One electron on the bare nuclei of C₆H₇N (SMILES Cc1cccnc1)

The 14 nuclei of C₆H₇N are fixed by this idealized Z-matrix, in bohr and degrees:
C1
C2 C1 2.85
C3 C2 2.65 C1 121
C4 C3 2.65 C2 120 C1 180
C5 C4 2.6 C3 118 C2 0
N6 C5 2.55 C4 124 C3 0
C7 N6 2.55 C5 117 C4 0
H8 C1 2.05 C2 110 C3 −90
H9 C1 2.05 C2 111 C3 30
H10 C1 2.05 C2 111 C3 150
H11 C3 2.05 C2 121 C1 0
H12 C4 2.05 C3 121 C2 180
H13 C5 2.05 C4 121 C3 180
H14 C7 2.05 C2 121 C1 0
One nonrelativistic electron in ℝ³ has H = −½Δ − Σ Zᵢ/rᵢ in atomic units. We enclose the deepest levels of this ion, C₆H₇N⁴⁹⁺.

Bounds are rounded outwards (lower ones down, upper ones up). Percentages come from the printed numbers.

Near a nucleus Z, the other 13 attract by Φ + U₁ + U₂ + …, where the multipole Uₗ has the angular mean square (Mₗrˡ)²/(2l+1), so M₁ is the field. Its 1s level should be near e = −Z²/2 − Φ. Distances are shown rounded, but all sums use them unrounded.
C1: Φ = 6/2.85 + 6/4.79 + 6/7.22 + 6/8.05 + 7/7.19 + 6/4.81 + 3×1/2.05 + 1/5.22 + 1/8.88 + 1/10.1 + 1/5.26 ≈ 9.213, so e ≈ −27.213. The fields, 0.74 from C2, 0.26 from C3, 0.26 from C7, 0.24 from H8 and 9 more, combine to M₁ = 1.34; M₂ = 0.269 and M₃ = 0.207.
C2: Φ = 6/2.85 + 6/2.65 + 6/4.59 + 6/5.20 + 7/4.59 + 6/2.64 + 1/4.04 + 2×1/4.06 + 1/4.10 + 1/6.46 + 1/7.24 + 1/4.09 ≈ 12.150, so e ≈ −30.150. The fields, 0.86 from C7, 0.85 from C3, 0.74 from C1, 0.33 from N6 and 9 more, combine to M₁ = 0.809; M₂ = 0.580 and M₃ = 0.267.
C3: Φ = 6/4.79 + 2×6/2.65 + 2×6/4.50 + 7/5.27 + 1/5.75 + 1/5.08 + 2×1/6.39 + 1/2.05 + 1/4.10 + 1/6.40 ≈ 11.346, so e ≈ −29.346. The fields, 0.85 from C2, 0.85 from C4, 0.30 from C5, 0.30 from C7 and 9 more, combine to M₁ = 1.44; M₂ = 0.536 and M₃ = 0.237.
C4: Φ = 6/7.22 + 6/4.59 + 6/2.65 + 6/2.6 + 7/4.55 + 6/5.16 + 1/8.12 + 1/7.68 + 1/8.59 + 2×1/4.06 + 1/2.05 + 1/7.21 ≈ 10.901, so e ≈ −28.901. The fields, 0.89 from C5, 0.85 from C3, 0.34 from N6, 0.28 from C2 and 9 more, combine to M₁ = 1.57; M₂ = 0.516 and M₃ = 0.250.
C5: Φ = 6/8.05 + 6/5.20 + 6/4.50 + 6/2.6 + 7/2.55 + 6/4.35 + 1/8.96 + 1/9.003 + 1/8.97 + 1/6.35 + 1/4.06 + 1/2.05 + 1/6.16 ≈ 11.055, so e ≈ −29.055. The fields, 1.1 from N6, 0.89 from C4, 0.32 from C7, 0.30 from C3 and 9 more, combine to M₁ = 1.61; M₂ = 0.579 and M₃ = 0.282.
N6: Φ = 6/7.19 + 6/4.59 + 6/5.27 + 6/4.55 + 2×6/2.55 + 1/8.09 + 1/8.58 + 1/7.63 + 1/7.32 + 1/6.39 + 1/3.89 + 1/3.88 ≈ 10.483, so e ≈ −34.983. The fields, 0.92 from C5, 0.92 from C7, 0.29 from C4, 0.28 from C2 and 9 more, combine to M₁ = 1.84; M₂ = 0.525 and M₃ = 0.247.
C7: Φ = 6/4.81 + 6/2.64 + 6/4.50 + 6/5.16 + 6/4.35 + 7/2.55 + 1/5.77 + 1/6.40 + 1/5.12 + 1/6.39 + 1/7.21 + 1/6.16 + 1/2.05 ≈ 11.609, so e ≈ −29.609. The fields, 1.1 from N6, 0.86 from C2, 0.32 from C5, 0.30 from C3 and 9 more, combine to M₁ = 1.46; M₂ = 0.609 and M₃ = 0.274.

Cutting space into disjoint balls and their exterior, with Neumann conditions, lowers every level. For a nucleus alone in a ball of radius d, the slopes of hydrogen's regular s and p solutions at Zd give floors, in units of Z²: N (d = 0.8) has its first two levels above −0.503×49 and −0.181×49; C (d = 0.9) has its first two levels above −0.504×36 and −0.183×36; H (d = 0.6) has no level under −2.557. In C2's ball the others attract by at most Σ Z/(distance − 0.9) ≈ 6/1.95 + 6/1.75 + 6/3.69 + 6/4.30 + 7/3.69 + 6/1.74 + 1/3.14 + 2×1/3.16 + 1/3.20 + 1/5.56 + 1/6.34 + 1/3.19, which rounds up to 16.8. The exterior's potential is harmonic, so it is lowest on some ball's surface. For each ball, here are that attraction, the floors under its first two levels, and the floor under the potential on its surface.
ball | others | first | second | surface
C1 | 12.4 | −30.6 | −19.0 | −19.1
C2 | 16.8 | −35.0 | −23.4 | −23.5
C3 | 15.6 | −33.8 | −22.2 | −22.3
C4 | 15.0 | −33.2 | −21.6 | −21.7
C5 | 15.4 | −33.6 | −22.0 | −22.1
N6 | 13.8 | −38.5 | −22.7 | −22.6
C7 | 16.1 | −34.3 | −22.7 | −22.8
H14 (the worst H) | 13.3 | −15.9 | – | −15.0
So at most 7 levels lie under ρ = −23.5, set by C2's surface, and the ground energy is at least −38.5, against −1250 for the united atom.

With that count, Temple's lower bound lies about σ²/(−23.5 − e) under the energy of a trial function with variance σ². A plain 1s has σ² ≈ M₁²/Z² + 9M₂²/2Z⁴ + 45M₃²/Z⁶. The factor 1 + Σ Uₗ(1/(lZ²) + r/((l+1)Z)), over l ≤ L, cancels those multipoles and gains about 9M₁²/4Z⁴ + 15M₂²/2Z⁶ + 525M₃²/8Z⁸.
C1: σ² ≈ 1.34²/36 + 0.269²/288 + 0.207²/1037 ≈ 0.050, and with every remainder bounded it is at most 0.051, costing 0.051/3.71 = 0.014. Polarizing gains 0.0031 + 1.2×10⁻⁵ + 1.7×10⁻⁶, and leaves σ² ≤ 0.00061, 0.00017, 0.00011 for L = 1, 2, 3.
C2: σ² ≈ 0.809²/36 + 0.580²/288 + 0.267²/1037 ≈ 0.019, and with every remainder bounded it is at most 0.020, costing 0.020/6.65 = 0.0030. Polarizing gains 0.0011 + 5.4×10⁻⁵ + 2.8×10⁻⁶, and leaves σ² ≤ 0.0014, 9.7×10⁻⁵, 2.1×10⁻⁵ for L = 1, 2, 3.
C3: σ² ≈ 1.44²/36 + 0.536²/288 + 0.237²/1037 ≈ 0.059, and with every remainder bounded it is at most 0.060, costing 0.060/5.85 = 0.010. Polarizing gains 0.0036 + 4.6×10⁻⁵ + 2.2×10⁻⁶, and leaves σ² ≤ 0.0014, 0.00020, 0.00012 for L = 1, 2, 3.
C4: σ² ≈ 1.57²/36 + 0.516²/288 + 0.250²/1037 ≈ 0.069, and with every remainder bounded it is at most 0.071, costing 0.071/5.40 = 0.013. Polarizing gains 0.0043 + 4.3×10⁻⁵ + 2.4×10⁻⁶, and leaves σ² ≤ 0.0014, 0.00025, 0.00017 for L = 1, 2, 3.
C5: σ² ≈ 1.61²/36 + 0.579²/288 + 0.282²/1037 ≈ 0.073, and with every remainder bounded it is at most 0.074, costing 0.074/5.56 = 0.013. Polarizing gains 0.0045 + 5.4×10⁻⁵ + 3.1×10⁻⁶, and leaves σ² ≤ 0.0017, 0.00029, 0.00019 for L = 1, 2, 3.
N6: σ² ≈ 1.84²/49 + 0.525²/534 + 0.247²/2614 ≈ 0.070, and with every remainder bounded it is at most 0.070, costing 0.070/11.5 = 0.0061. Polarizing gains 0.0032 + 1.8×10⁻⁵ + 6.9×10⁻⁷, and leaves σ² ≤ 0.00066, 0.00011, 7.8×10⁻⁵ for L = 1, 2, 3.
C7: σ² ≈ 1.46²/36 + 0.609²/288 + 0.274²/1037 ≈ 0.061, and with every remainder bounded it is at most 0.061, costing 0.061/6.11 = 0.010. Polarizing gains 0.0037 + 6.0×10⁻⁵ + 2.9×10⁻⁶, and leaves σ² ≤ 0.0017, 0.00024, 0.00014 for L = 1, 2, 3.

Lehmann's method treats the 7 functions together: if (H−λ)(H−ρ) is negative on the span of m of them, m levels lie between λ and ρ. Terms between sites are bounded by Cauchy–Schwarz. This and Ritz's upper bounds take 1.2 s of interval arithmetic. The table has each level's enclosure without polarization, its widths before rounding as L grows, and the best enclosure.
level | near | L=0 | widths at L=1, 2, 3 | best | width/Φ
1 | N6 | [−34.9893, −34.9831] | 6×10⁻⁵, 9×10⁻⁶, 6×10⁻⁶ | [−34.986400, −34.986393] | 7×10⁻⁵%
2 | C2 | [−30.1526, −30.1496] | 0.0002, 2×10⁻⁵, 4×10⁻⁶ | [−30.150836, −30.150831] | 4×10⁻⁵%
3 | C7 | [−29.619, −29.608] | 0.0003, 4×10⁻⁵, 2×10⁻⁵ | [−29.61244, −29.61241] | 0.0003%
4 | C3 | [−29.356, −29.345] | 0.0002, 3×10⁻⁵, 2×10⁻⁵ | [−29.34940, −29.34936] | 0.0004%
5 | C5 | [−29.069, −29.054] | 0.0003, 6×10⁻⁵, 4×10⁻⁵ | [−29.05937, −29.05932] | 0.0005%
6 | C4 | [−28.915, −28.901] | 0.0003, 5×10⁻⁵, 4×10⁻⁵ | [−28.90557, −28.90552] | 0.0005%
7 | C1 | [−27.227, −27.213] | 0.0002, 4×10⁻⁵, 3×10⁻⁵ | [−27.21624, −27.21620] | 0.0004%

The C levels spread over at least 2.93, from C2 up to C1. To more digits C5's e is in [−29.0547517, −29.0547516], so level 5 lies between 0.00456 and 0.00462 below it. The balls' −38.5 was 10% too low.